Confining the equilibrium size of ¹A₂u in two electrons on four charges 1/2 (square)

Two electrons move in the continuum around fixed point charges: X(1), X(2), X(3) and X(4) go round a square of side R. In atomic units Ĥ = h₁ + h₂ + 1/r₁₂ + C/R, with h = −∇²/2 − (1/2)/r_X(1) − (1/2)/r_X(2) − (1/2)/r_X(3) − (1/2)/r_X(4). Here C/R is the centres' exact repulsion, so C is 4·(1/4)/1 + 2·(1/4)/1.414 ≈ 1.354. The point group is D4h, with X(1) at (0.71, 0, 0)R, X(2) at (0, 0.71, 0)R, X(3) at (−0.71, 0, 0)R and X(4) at (0, −0.71, 0)R. E(R) is the lowest level in ¹A₂u (transforming like z). Where is its minimum, with the shape held fixed?

Bounds are rounded outwards (lower ones down, upper ones up), C is rounded down in the bound for small R, and each chord's constant term comes from its rounded slope. Gaps and percentages come from the printed numbers, and the gaps are rounded up.

At each size, h is replaced by certified lower bounds on its levels, and 1/r₁₂ by the smaller (Q r₁₂ Q)⁻¹ on a set Q of orbital pairs. That is Bazley's lower bound on E, and it also gives a ρ below the next level. A normalized ψ of K correlated Gaussians gives the upper bound λ, with residual r = (Ĥ − λ)ψ. For a shift c that makes Ĥ + c positive, (Ĥ − E)(Ĥ − ρ)/(Ĥ + c) ≥ 0. This weighted form of Temple's inequality puts E within the gap μ(ρ + c)/(ρ − λ) of λ, for a certified μ ≥ ⟨r|(Ĥ + c)⁻¹|r⟩, rounded up far enough to cover the rounding of λ. An uncertified scan with a small basis locates the well and guides the choice of sizes. At R = 2.85, where ρ = −0.305 and c = 1.456:

K | λ | weighted gap
8 | −0.3051 | 0.00100·1.151/0.0001 ≤ 11.5100
16 | −0.3055 | 0.000168·1.151/0.0005 ≤ 0.3868
32 | −0.3056 | 2.00×10⁻⁵·1.151/0.0006 ≤ 0.0384
64 | −0.30561 | 3.60×10⁻⁶·1.151/0.00061 ≤ 0.00680
128 | −0.305613 | 7.31×10⁻⁷·1.151/0.000613 ≤ 0.001373

The well's lowest upper bound is U = −0.305613, at R = 2.85. Other sizes, each with its own c, can do with fewer Gaussians where they lie well above that:

R | Bazley | ρ | K | λ | weighted gap | best lower bound L | seconds
1 | 0.0028 | 0.022 | 8 | 0.0057 | 0.00175·2.609/0.0163 ≤ 0.2802 | 0.0028 | 19
2.1 | −0.2918 | −0.275 | 32 | −0.28960 | 1.77×10⁻⁵·1.431/0.01460 ≤ 0.00174 | −0.29134 | 28
2.62 | −0.3065 | −0.303 | 128 | −0.304641 | 6.08×10⁻⁷·1.211/0.001641 ≤ 0.000449 | −0.305090 | 140
2.85 | −0.3074 | −0.305 | 128 | −0.305613 | 7.31×10⁻⁷·1.151/0.000613 ≤ 0.001373 | −0.306986 | 140
3.1 | −0.3065 | −0.303 | 128 | −0.304565 | 6.42×10⁻⁷·1.091/0.001565 ≤ 0.000448 | −0.305013 | 150
3.5 | −0.3016 | −0.299 | 128 | −0.300162 | 1.16×10⁻⁶·0.875/0.001162 ≤ 0.000874 | −0.301036 | 160
4 | −0.3019 | −0.303 | 32 | −0.2923 | no bound | −0.3019 | 15
7.5 | −0.2427 | −0.244 | 8 | −0.2386 | no bound | −0.2427 | 20
16 | −0.2260 | −0.227 | 32 | −0.194 | no bound | −0.2260 | 45

Scaling lengths by R turns R²Ĥ into a kinetic energy plus R times a fixed potential, so R²E is concave and lies above its chords. Between sizes a and b, R²(E − U) is therefore at least its own chord less |U|(R − a)(b − R). Give each size with L > U the reach w = R√((L − U)/|U|), rounded down. By Cauchy–Schwarz, E stays above U between two sizes whose reaches add up to more than the step between them:

R | L − U | w | w + next w, against the step
1 | 0.308413 | 1 | 1.453 > 1.1
2.1 | 0.014273 | 0.453 | 0.561 > 0.52
2.62 | 0.000523 | 0.108 | —
2.85 | −0.001373 | no reach | —
3.1 | 0.000600 | 0.137 | 0.565 > 0.4
3.5 | 0.004577 | 0.428 | 0.868 > 0.5
4 | 0.003713 | 0.44 | 3.84 > 3.5
7.5 | 0.062913 | 3.4 | 11.56 > 8.5
16 | 0.079613 | 8.16 | —

For small R, uniting the centres and dropping the electrons' repulsion (1s², charge 2) gives E ≥ −4 + 1.3535/R, which is at least 0.51 up to R = 0.3. Its reach there is 0.49, and 1.49 > 0.7 joins it to R = 1. Over R ≤ 16, then, E is lowest between R = 2.62 and 3.1 (±8.4%), which proves a local minimum. The chords there, rounded down to R²E ≥ 2.45353 − 1.73580R and 2.49608 − 1.75073R, keep E above −0.3071 and −0.3070, so that minimum is in [−0.3071, −0.305613]. Reaching R = 16 from there costs at least 0.079613. The minimum is between 0.055613 and 0.0571 below separated centres with one 1s electron on a charge 1/2 and one 1s electron on another charge 1/2 (−1/8 − 1/8 = −0.25), a depth known to ±1.3%. Other ways of breaking up, or of changing shape, may lie lower. Bazley's bounds alone first exceed U at R = 2.1 and 3.5, going outwards.